Sturmian bounds for H₇⁶⁺ as a capped trigonal antiprism

Nuclei 1–3 (charge 1) are at height z = 1.5, 1.8 from the z axis, at azimuths 0°, 120° and 240°; nuclei 4–6 (charge 1) are at height z = −1.5, 1.8 from the z axis, at azimuths 60°, 180° and 300°; nucleus 7 (charge 1) is at (0,0,5.1). They are held fixed. An electron in ℝ³, at distances r₁, …, r₇ from them, has H = −½Δ − 1/r₁ − … − 1/r₇ in atomic units. We enclose its ground energy E.

Bounds are rounded outwards (lower ones down, upper ones up), and the ratios Mv/v up for E's lower bound and down for its upper one. Gaps and percentages of −E come from the printed bounds.

The point group C₃v makes the sites within {1–3} and {4–6} equivalent. The table gives the distances Rᵢⱼ, the potential of the other charges Zⱼ, and ⟨H⟩ (rounded up) in each nucleus's own 1s orbital. Distances, overlaps and matrices are shown rounded, but used unrounded.
site | to 1 | to 2 | to 3 | to 4 | to 5 | to 6 | to 7 | Σ Zⱼ/Rᵢⱼ | 1s energy
1 | 0 | 3.12 | 3.12 | 3.50 | 4.69 | 3.50 | 4.02 | 1.68 | −2.16
4 | 3.50 | 3.50 | 4.69 | 0 | 3.12 | 3.12 | 6.84 | 1.57 | −2.06
7 | 4.02 | 4.02 | 4.02 | 6.84 | 6.84 | 6.84 | 0 | 1.18 | −1.68
Site 1 gives E ≤ −2.16, and merging all 7 units of charge gives E ≥ −24.5.

In the inner product of −½Δ + k²/2, k/rᵢ = Σₙ Pᵢₙ/n, where Pᵢₙ projects on the n² Sturmians of shell n about site i (hydrogen orbitals, all with exponent k). So H ≥ −k²/2 exactly when K = Σ ZᵢPᵢₙ/n is at most k (Birman–Schwinger). Past shell N, replacing 1/n by 1/(N+1) raises K and gives a lower bound on E, while replacing it by 0 gives an upper bound. As Σₙ Pᵢₙ = 1, either leaves a finite matrix.

For N = 1, K ≤ 3.5 + ½Σ ZᵢPᵢ₁, and that sum's nonzero eigenvalues are those of Mᵢⱼ = S(Rᵢⱼ)Zⱼ, with the overlap S(R) = (1+kR)e^(−kR). For a positive v, the top one lies between the least and greatest (Mv)ᵢ/vᵢ (Collatz–Wielandt). At k = 4.1, S(3.12) = 3.9×10⁻⁵ and the rest are under 0.0005. With v = 1 the greatest ratio is 1.001. So K ≤ 3.5 + 1.001/2 ≤ 4.1, and E ≥ −8.405.
For the upper bound, K ≥ Σ ZᵢPᵢ₁. At k = 1.3, S(3.12) = 0.088, S(3.50) = 0.059, S(4.02) = 0.033, S(4.69) = 0.016 and S(6.84) = 0.0014. Here are M, with its columns summed over equivalent sites, and a v:
M | 1–3 | 4–6 | 7 | v | Mv/v
1 | 1.176 | 0.134 | 0.033 | 1 | 1.309
4 | 0.134 | 1.176 | 0.001 | 1 | 1.309
7 | 0.100 | 0.004 | 1 | 0 | –
So K reaches 1.309 ≥ 1.3, and E ≤ −0.845.

More shells, with k tuned, give these bounds in interval arithmetic. Only functions invariant under C₃v are needed, as the ground state is positive.
N | functions | tail 7/(N+1) | lower | upper | gap/(−E) | time
1 | 3 | 7/2 | −8.01 | −0.85 | 293% | 20 ms
2 | 11 | 7/3 | −4.51 | −1.24 | 134% | 20 ms
3 | 26 | 7/4 | −3.17 | −1.71 | 60% | 10 ms
4 | 51 | 7/5 | −2.66 | −2.06 | 25% | 20 ms
6 | 139 | 1 | −2.49 | −2.36 | 5.3% | 40 ms
8 | 294 | 7/9 | −2.458 | −2.425 | 1.4% | 80 ms
12 | 878 | 7/13 | −2.4498 | −2.4417 | 0.33% | 0.7 s
16 | 1953 | 7/17 | −2.4480 | −2.4444 | 0.15% | 4.0 s
From N = 8 to 16 the gap falls like N^−3.2. The upper bound passes site 1's −2.16 by N = 6. An uncertified Ritz calculation in 337 Gaussians gives −2.4466.

A cut only misprices the weight beyond it. Here, uncertified, are the N = 16 trial state's weights ⟨Pᵢₙ⟩ in percent, the Gaussians' ⟨1/rᵢ⟩ = −∂E/∂Zᵢ, and the same derivative of the N = 2 lower bound.
site | n=1 | 2 | 3 | 4 | 5 | 6 | 7 | 8 | n>8 | ⟨1/rᵢ⟩ | at N=2
1 | 11.2 | 16.9 | 25.0 | 26.3 | 13.8 | 2.9 | 1.2 | 0.9 | 1.8 | 0.486 | 1.33
4 | 4.7 | 9.5 | 19.7 | 28.3 | 22.6 | 8.7 | 2.1 | 1.3 | 3.1 | 0.379 | 1.33
7 | 0.1 | 0.4 | 2.4 | 9.8 | 22.7 | 28.4 | 18.5 | 7.8 | 9.9 | 0.220 | 0.998
So ⟨−½Δ⟩ ≈ −2.447 + 3×0.486 + 3×0.379 + 0.220 ≈ 0.37. Cutting only some sites from 12 shells to 2 drops the lower bound from −2.450 to −3.074 for {4–6} (26% of −E), −2.962 for {1–3} (21%) and −2.685 for {7} (9.6%).

Changing the charge of {4–6}, at N = 12:
charge | E
0.25 | [−1.7668, −1.7602]
0.5 | [−1.9749, −1.9677]
0.75 | [−2.1964, −2.1891]
1 | [−2.4498, −2.4417]
1.25 | [−2.794, −2.772]
1.5 | [−3.252, −3.197]
E is concave in it, with slope −3⟨1/r₄⟩. So the chords from 1 to 0.75 and 1.25 prove 0.32 ≤ ⟨1/r₄⟩ ≤ 0.470.